Weighted clusters for the spin-1/2 Heisenberg model on a six-coordinated tetragonal net, J = (1, −0.3, 0.2)

Spins 1/2 sit on an infinite six-coordinated tetragonal net. Its 3D cell has eight sites (A1 to A8), and A7(0,0,−1) is A7 shifted by (0,0,−1) cells. Each cell's 24 bonds form three symmetry classes:
class 1, J₁ = 1: A1–A2, A1–A3, A2–A7(0,0,−1), A3–A7, A4–A6(0,−1,−1), A4–A8(−1,0,1), A5–A6(1,0,0), A5–A8(0,1,1) (making chains)
class 2, J₂ = −0.3: A1–A6, A1–A6(0,0,−1), A2–A4, A2–A4(0,0,−1), A3–A5, A3–A5(0,0,−1), A7–A8, A7–A8(0,0,1) (making chains)
class 3, J₃ = 0.2: A1–A4, A1–A4(0,1,0), A2–A8, A2–A8(−1,0,0), A3–A6, A3–A6(1,0,−1), A5–A7, A5–A7(0,1,1) (making chains)
H = Σ J Sᵢ·Sⱼ counts each bond once, with ħ = 1. Bound the ground-state energy per site, e.

Bounds are rounded outwards (lower ones down, upper ones up). Unless stated otherwise, gaps and percentages come from the printed numbers.

Let c₁, c₂, c₃ be the means of ⟨S·S⟩ over each class. Then e = c₁ − 0.3 c₂ + 0.2 c₃. Adding angular momenta shows −c₂ ≥ −1/4 on a bond, 2c₁ ≥ −1 on a two-arm star (A1, A2, A3) and 2c₁ + c₃ ≥ −5/4 on a three-arm star (A1, A2, A3, A4). Multiplying by 0.3, 0.3 and 0.2 and summing gives e ≥ −0.6250.

Any state bounds e from above. These repeat a unit along the given cell vectors, perhaps with commuting or disjoint gates on top, so that interval arithmetic can evaluate them on the infinite lattice.
optimized unit | repeated by | e ≤
eight unentangled spins | (1,0,0) (0,1,0) (0,0,1) | −0.375 + 10⁻⁶
eight spins with 24 commuting gates exp(−iθSᶻSᶻ), one a bond, in local axes | (1,0,0) (0,1,0) (0,0,1) | −0.4853
two 12-site clusters | (1,1,0) (1,0,−2) (1,−1,−1) | −0.4810
two 12-site clusters joined by four 4-site gates | (1,1,0) (1,0,−2) (1,−1,−1) | −0.4908

For Anderson's cluster bound, spread one cell's total couplings, 8 for c₁, −2.4 for c₂ and 1.6 for c₃, over the matching terms in a cluster, to make an operator W. Averaged over its symmetry copies, ⟨W⟩ = 8e in the ground state, so e ≥ λ/8 for its lowest eigenvalue λ. The weights can be tuned, and other terms added with weights that cancel over equivalent places, since neither changes that average. These are five of 46 clusters tried with tuned weights, each the best trade-off of bound and simplicity in its size range, except III, picked as a weaker contrast:
I, A1 with four of its six neighbours: A1, A3, A6, A2, A4
II, a pentagon with three of its 15 neighbours: A1, A2, A8, A7, A3, A4, A7(0,0,−1), A6
III, a hexagon with two of its 18 neighbours: A1, A2, A8(−1,0,0), A7(−1,0,0), A3(−1,0,0), A6(0,0,−1), A4(0,0,−1), A5(−1,0,−1)
IV, a triangle with seven of its twelve neighbours and one further site: A1, A2, A4, A3, A6, A7(0,0,−1), A8, A2(0,0,1), A8(−1,0,1), A7, A6(0,−1,−1)
V, a triangle with nine of its twelve neighbours and one further site: A1, A2, A4, A3, A6, A7(0,0,−1), A8, A2(0,0,1), A8(−1,0,1), A6(0,−1,−1), A1(0,−1,0), A7, A6(0,0,−1)

The table has certified lower bounds on e, with the number of free weights in brackets. The gap is from a row's best bound to the best trial state's energy, relative to that energy's magnitude, 0.4908.
cluster | sites | bonds by class | equal weights | tuned weights | added pair terms | added four-site terms | gap | seconds
I | 5 | 2+2+2 | −0.6207 | −0.5901 (3) | none free | none free | 20% | <0.1
II | 8 | 4+4+3 | −0.5795 | −0.5554 (8) | −0.5517 (16) | −0.5513 (61) | 12% | 0.3
III | 8 | 4+4+2 | −0.7773 | −0.7731 (2) | −0.7730 (5) | −0.7730 (8) | 57% | 0.2
IV | 11 | 7+5+4 | −0.5663 | −0.5416 (13) | −0.5353 (31) | not run | 9.1% | 2
V | 13 | 7+7+5 | −0.5634 | −0.5356 (16) | −0.5282 (44) | not run | 7.6% | 14
On V, tuned weights close 38% of the gap from −0.5634 and added pair terms 10%. The 5 sites of I beat the 8 of III by 0.1829.

Number the sites of IV from 1 to 11. Each row's terms share its weight evenly.
for | terms | equal weight | mean in a ground state of that W | tuned weight
c₁ | 1–2 | 8/7 | −0.339 | 2.5
c₁ | 1–4 | 8/7 | −0.468 | 2
c₁ | 2–6 | 8/7 | −0.546 | 1.2
c₁ | 3–9 | 8/7 | −0.460 | 0.7
c₁ | 3–11 | 8/7 | −0.498 | 0.7
c₁ | 4–10 | 8/7 | −0.356 | 0.8
c₁ | 8–10 | 8/7 | −0.544 | 0.1
c₂ | 1–5 | −0.48 | 0.215 | −1.4
c₂ | 2–3 | −0.48 | 0.128 | −1.4
c₂ | 3–8 | −0.48 | 0.169 | 0
c₂ | 6–7 | −0.48 | 0.222 | 0.5
c₂ | 7–10 | −0.48 | 0.172 | −0.1
c₃ | 1–3 | 0.4 | −0.175 | 0.8
c₃ | 2–7 | 0.4 | −0.276 | 0.8
c₃ | 4–5 | 0.4 | −0.315 | 0
c₃ | 8–9 | 0.4 | −0.301 | 0
Equal weights let c₁ be −0.546 on 2–6 but −0.339 on the equivalent 1–2. Tuning gives these two terms the weights 1.2 and 2.5, and both means become −0.433 in a mixture of the tuned W's lowest states. For total Sᶻ = 1/2, 3/2, 5/2, 7/2, 9/2, W's lowest levels are −4.3344, −4.3344, −4.2810, −3.1740, −1.8116, and no other sector goes below the least of them. With these rounded weights, interval Cholesky factorization proves W ≥ −4.3345, so e ≥ −0.5419. The table's −0.5416 comes from a separate certificate, with the weights tuned to seven decimals.

That optimum still tells apart operators that the lattice makes equivalent. Added terms equalize the sets (a), (b) and (c) in turn, each the best of up to four tried, using eight of the 18 further free weights.
set | added terms | mean just before its turn | weight
(a) | S·S on 1–7 | 0.175 | −0.192
(a) | S·S on 3–4 | 0.173 | −0.36
(a) | S·S on 5–10 | 0.221 | 0.552
(b) | S·S on 1–6 | 0.221 | 0.739
(b) | S·S on 1–10 | 0.201 | −1.098
(b) | S·S on 2–4 | 0.211 | −0.091
(b) | S·S on 4–8 | 0.201 | −0.122
(b) | S·S on 9–11 | 0.249 | 0.572
(c) | S·S on 2–5 | −0.204 | 0.215
(c) | S·S on 3–6 | −0.228 | −0.175
(c) | S·S on 8–11 | −0.233 | −0.04
The 16 earlier weights are now 2.695, 1.512, 1.627, 0.866, 0.871, 0.438, −0.009, −0.913, −1.935, −0.029, 0.459, 0.018, 0.635, 0.81, 0.19, −0.035. With this rounding, W ≥ −4.2859, so e ≥ −0.5358, a gain of 0.0061. With unrounded weights, the three steps bring 34%, 61% and 5% of the gain. The table's −0.5353 comes from a separate certificate, with all 31 free weights tuned to seven decimals.

The best lower bound is the table's entry for V with added pair terms, whose certificate isn't printed. So −0.5282 ≤ e ≤ −0.4908, which is 0.1158 to 0.1532 below the unentangled state's −0.375. Quantum Monte Carlo on 768 sites at temperature 1/40 gives an uncertified −0.4998 ± 0.0001, 76% of the way from the lower bound to the upper.
uncertified mean | optimum of cluster V | best trial state | difference × coefficient in e
c₁ | −0.4298 | −0.4135 | 0.0163
c₂ | 0.1797 | 0.1537 | 0.0078
c₃ | −0.2221 | −0.1560 | 0.0132
The last column adds up to 0.0373, which differs from cluster V's gap of 0.0374 owing to rounding.

Retuning cluster V, without added terms, at other values of J₃ gives these bounds, beside its uncertified means:
J₃ | e ≥ | c₁ | c₂ | c₃
−0.4 | −0.4834 | −0.45 | 0.03 | 0.05
−0.2 | −0.4793 | −0.46 | 0.09 | −0.03
0 | −0.4984 | −0.45 | 0.16 | −0.15
0.4 | −0.5863 | −0.41 | 0.20 | −0.28
0.6 | −0.6474 | −0.39 | 0.21 | −0.33
1 | −0.7916 | −0.34 | 0.21 | −0.39
Used as a trial state at another J₃, the original ground state has energy e + (c₃)(J₃ − 0.2), which can't be below that row's bound. Since e ≤ −0.4908, J₃ = 1 gives c₃ ≥ (−0.7916 + 0.4908)/0.8 ≥ −0.376 and J₃ = −0.2 gives c₃ ≤ (−0.4793 + 0.4908)/(−0.4) ≤ −0.028.